Exactly solvable pieces for the spin-1/2 Heisenberg model on the triangle-decorated lonsdaleite lattice, J = (1/2, 1, 1/4, 1)

Spins 1/2 sit on the infinite lonsdaleite lattice with an extra site joined to both ends of every bond. Its 3D cell has twelve sites (A1 to A4, B1 to B6, C1, C2), and A4(−1,0,0) is A4 shifted by (−1,0,0) cells. Each cell's 24 bonds form four symmetry classes:
class 1, J₁ = 1/2: A1–A4, A1–A4(−1,0,0), A1–A4(0,1,0), A2–A3, A2–A3(−1,0,0), A2–A3(0,1,0) (original bonds, making sheets)
class 2, J₂ = 1: A1–B1, A1–B2, A1–B5, A2–B3, A2–B4, A2–B6, A3–B3, A3–B4(0,−1,0), A3–B6(1,0,0), A4–B1(0,−1,0), A4–B2, A4–B5(1,0,0) (making sheets)
class 3, J₃ = 1/4: A1–A2, A3–A4(0,0,1) (original bonds, making dimers)
class 4, J₄ = 1: A1–C1, A2–C1, A3–C2, A4–C2(0,0,−1) (making three-site paths)
H = Σ J Sᵢ·Sⱼ counts each bond once, with ħ = 1. Bound the ground-state energy per site, e.

Decimal bounds are rounded outwards (lower ones down, upper ones up). Gaps and percentages come from the printed numbers.

Let cₖ be the mean of ⟨S·S⟩ over class k. The classes have 1/2, 1, 1/6 and 1/3 bonds per site, so e = (1/4)c₁ + c₂ + (1/24)c₃ + (1/3)c₄. An operator inequality on a small piece, averaged over its symmetry copies, constrains c₁, c₂, c₃ and c₄ in any state. Minimizing e under such constraints gives a lower bound. A piece's sites are numbered as listed, and a sum of spins shares its letter with its quantum number.

Single bonds allow −3/4 ≤ c₁, c₂, c₃, c₄ ≤ 1/4, so e ≥ −39/32, with the optimum c = (−3/4, −3/4, −3/4, −3/4).

Stars.
(a) On the four-arm star {A1, B1, B2, B5, C1}, K = S₂+S₃+S₄+S₅ and T = S₁+K give S₁·K = (1/2)T(T+1) − (1/2)K(K+1) − 3/8, with minimum −3/2 at (K, T) = (2, 3/2) (next −1 at (1, 1/2), then 0 at (0, 1/2)). Its bonds 1–2, 1–3, 1–4 (class 2) and 1–5 (class 4) give 3c₂ + c₄ ≥ −3/2, which the last optimum's −3 violates.
(b) On the five-arm star {A1, A2, B1, B2, B5, C1}, K = S₂+…+S₆ and T = S₁+K give S₁·K = (1/2)T(T+1) − (1/2)K(K+1) − 3/8, with minimum −7/4 at (K, T) = (5/2, 2) (next −5/4 at (3/2, 1), then −3/4 at (1/2, 0)). Its bonds 1–3, 1–4, 1–5 (class 2), 1–2 (class 3) and 1–6 (class 4) give 3c₂ + c₃ + c₄ ≥ −7/4, which the last optimum's −15/4 violates.
(c) On the seven-arm star {A1, A4, B1, B2, B5, C1, A4(−1,0,0), A4(0,1,0)}, K = S₂+…+S₈ and T = S₁+K give S₁·K = (1/2)T(T+1) − (1/2)K(K+1) − 3/8, with minimum −9/4 at (K, T) = (7/2, 3) (next −7/4 at (5/2, 2), then −5/4 at (3/2, 1)). Its bonds 1–2, 1–7, 1–8 (class 1), 1–3, 1–4, 1–5 (class 2) and 1–6 (class 4) give 3c₁ + 3c₂ + c₄ ≥ −9/4, which the last optimum's −21/4 violates.
By (a), (b) and (c), e = (5/24)(3c₂ + c₄) + (1/24)(3c₂ + c₃ + c₄) + (1/12)(3c₁ + 3c₂ + c₄) ≥ −5/16 − 7/96 − 3/16 = −55/96, now at c = (−1/4, −5/12, −1/4, −1/4).

Simplices.
(d) On the triangle {A1, A4, B2}, T = S₁+S₂+S₃ gives S₁·S₂ + S₁·S₃ + S₂·S₃ = (1/2)T(T+1) − 9/8, with minimum −3/4 at T = 1/2 (next 3/4 at 3/2). Its bonds 1–2 (class 1) and 1–3, 2–3 (class 2) give c₁ + 2c₂ ≥ −3/4, which the last optimum's −13/12 violates.
(e) The triangle {A1, A2, C1} has the levels of (d). Its bonds 1–2 (class 3) and 1–3, 2–3 (class 4) give c₃ + 2c₄ ≥ −3/4, which the last optimum's −3/4 just meets.
The new optimum also rests on a piece of an earlier kind.
(f) On the two-arm star {C1, A1, A2}, K = S₂+S₃ and T = S₁+K give S₁·K = (1/2)T(T+1) − (1/2)K(K+1) − 3/8, with minimum −1 at (K, T) = (1, 1/2) (next 0 at (0, 1/2), then 1/2 at (1, 3/2)). Its two bonds of class 4 give 2c₄ ≥ −1, which the last optimum's −1/2 satisfies.
By (f), (a), (d) and (e), e = (1/24)(2c₄) + (1/6)(3c₂ + c₄) + (1/4)(c₁ + 2c₂) + (1/24)(c₃ + 2c₄) ≥ −1/24 − 1/4 − 3/16 − 1/32 = −49/96, now at c = (−1/12, −1/3, 1/4, −1/2).

Pieces with weighted inner bonds.
(g) On the 6-site piece {A1, B1, B2, B5, A2, C1}, K = S₅+S₆, L = S₂+S₃+S₄+K and T = S₁+L give 2S₁·L + S₅·S₆ = T(T+1) − L(L+1) + (1/2)K(K+1) − 3/2, with minimum −13/4 at (K, L, T) = (0, 3/2, 1) and (1, 5/2, 2) (next −9/4 at (0, 1/2, 0) and (1, 3/2, 1)). Its bonds 1–2, 1–3, 1–4 (class 2), 1–5 (class 3) and 1–6, 5–6 (class 4), counted with their weights, give 6c₂ + 2c₃ + 3c₄ ≥ −13/4, which the last optimum's −3 satisfies.
(h) On the 8-site piece {A1, C1, A4, B2, B1, A4(0,1,0), B5, A4(−1,0,0)}, K = S₃+S₄, L = S₅+S₆, M = S₇+S₈, N = S₂+K+L+M and T = S₁+N give 2S₁·N + S₇·S₈ + S₅·S₆ + S₃·S₄ = T(T+1) − N(N+1) + (1/2)M(M+1) + (1/2)L(L+1) + (1/2)K(K+1) − 3, with minimum −15/4 at (K, L, M, N, T) = (0, 0, 0, 1/2, 0), (0, 0, 1, 3/2, 1), (0, 1, 1, 5/2, 2) and (1, 1, 1, 7/2, 3) (next −11/4), up to swapping like groups of sites. Its bonds 1–3, 1–6, 1–8 (class 1), 1–4, 1–5, 1–7, 3–4, 5–6, 7–8 (class 2) and 1–2 (class 4), counted with their weights, give 6c₁ + 9c₂ + 2c₄ ≥ −15/4, which the last optimum's −9/2 violates.
By (a), (e), (g) and (h), e = (13/72)(3c₂ + c₄) + (1/72)(c₃ + 2c₄) + (1/72)(6c₂ + 2c₃ + 3c₄) + (1/24)(6c₁ + 9c₂ + 2c₄) ≥ −13/48 − 1/96 − 13/288 − 5/32 = −139/288, now at c = (1/18, −13/36, 1/12, −5/12).

Trial states give upper bounds.
Put B1, B2, B3, B4, B5, B6, C1 and C2 down and A1, A2, A3 and A4 up in every cell. Then 0 of 6, 12 of 12, 0 of 2 and 4 of 4 bonds are antiparallel, so c = (1/4, −1/4, 1/4, −1/4) and e ≤ −25/96 < −0.2604.
On each antiparallel bond, with i up and j down, now apply exp(−2iθ SˣᵢSʸⱼ), and write s = sin θ, u = cos θ. These gates commute, and a partner of spin S shortens a site's mean spin by u^(2S). Summing 2S over a site's partners gives m = 4 (A1, A2, A3, A4) and 2 (B1, B2, B3, B4, B5, B6, C1, C2). With g = uᵐ⁻¹, a gated bond's ⟨S·S⟩ is multiplied by gᵢgⱼ + s(gᵢ + gⱼ), and any other's by u^(2S) for each partner that its ends don't share:
  c₁ = (1/4)u⁶
  c₂ = −(1/4)u⁴ − (1/4)su − (1/4)su³
  c₃ = (1/4)u⁶
  c₄ = −(1/4)u⁴ − (1/4)su − (1/4)su³
At s = 0.42, c ≈ (0.13967, −0.34335, 0.13967, −0.34335) and e ≤ −0.4170.
Or isolate the two-arm stars {A1, B1, C1}, {A2, B4, B6}, {A3, B3, C2} and {A4, B2, B5(1,0,0)}, repeated in every cell. Rotation-averaged ground states make all other bonds vanish. On {A1, B1, C1}, the levels are those of (f). So e ≤ (−4 × 1)/12 = −1/3 < −0.3333.

Each row keeps the pieces above it, except in the last column. Gaps run from the exact fractions above to the −0.4170 of the gated state, relative to its magnitude.
pieces added | inequalities kept for these pieces (the strongest for each left side) | e ≥ | gap | e ≥ from these and single bonds
single bonds | 8 | −1.2188 | 192% | −1.2188
stars | 37 | −0.5730 | 37% | −0.5730
simplices | 2 | −0.5105 | 22% | −0.5938
pieces with weighted inner bonds | 58 | −0.4827 | 16% | −0.5131
The last column also rests on:
  2c₁ + 7c₂ ≥ −11/4, from weights 2 (1–2, 1–3, 1–4, 1–5) and 1 (4–5) on the 5-site piece {A1, B1, B5, A4, B2}
  for simplices, e = (1/4)(−c₁) + (1/8)(−c₃) + (1/2)(c₁ + 2c₂) + (1/6)(c₃ + 2c₄) ≥ −1/16 − 1/32 − 3/8 − 1/8 = −19/32
  for pieces with weighted inner bonds, e = (13/96)(−c₃) + (3/128)(2c₁ + 7c₂) + (17/192)(6c₂ + 2c₃ + 3c₄) + (13/384)(6c₁ + 9c₂ + 2c₄) ≥ −13/384 − 33/512 − 221/768 − 65/512 = −197/384
Of the inequalities kept in all rows together, 88 aren't printed above, as no bound in the table needs them.

So −0.4827 ≤ e ≤ −0.4170. The gated state leaves slack 0.1266 in (a), 0.2030 in (e), 0.4392 in (g) and 0.8112 in (h). Multiplied by 13/72, 1/72, 1/72 and 1/24, that is 35%, 4%, 9% and 51% of the gap of 0.0657 (99% in all, owing to rounding). With e ≤ −0.4170, single bonds and the lettered inequalities force c₁ ≥ −0.108; −0.500 ≤ c₂ ≤ −0.233; c₃ ≥ −0.418; −0.500 ≤ c₄ ≤ 0.095.

Varying J₄ alone also uses:
  3c₂ ≥ −5/4, from equal weights on the three-arm star {A1, B1, B2, B5}
  3c₂ + c₃ ≥ −3/2, from equal weights on the four-arm star {A1, A2, B1, B2, B5}
The bound is then a broken line:
J₄ | optimal c | e ≥
0 to 3/16 | (1/12, −5/12, −1/4, −1/12) | −13/32 − (1/36)J₄
3/16 to 15/16 | (1/12, −5/12, 0, −1/4) | −19/48 − (1/12)J₄
15/16 to 9/8 | (1/18, −13/36, 1/12, −5/12) | −11/32 − (5/36)J₄
9/8 to 2 | (1/24, −1/3, 1/4, −1/2) | −5/16 − (1/6)J₄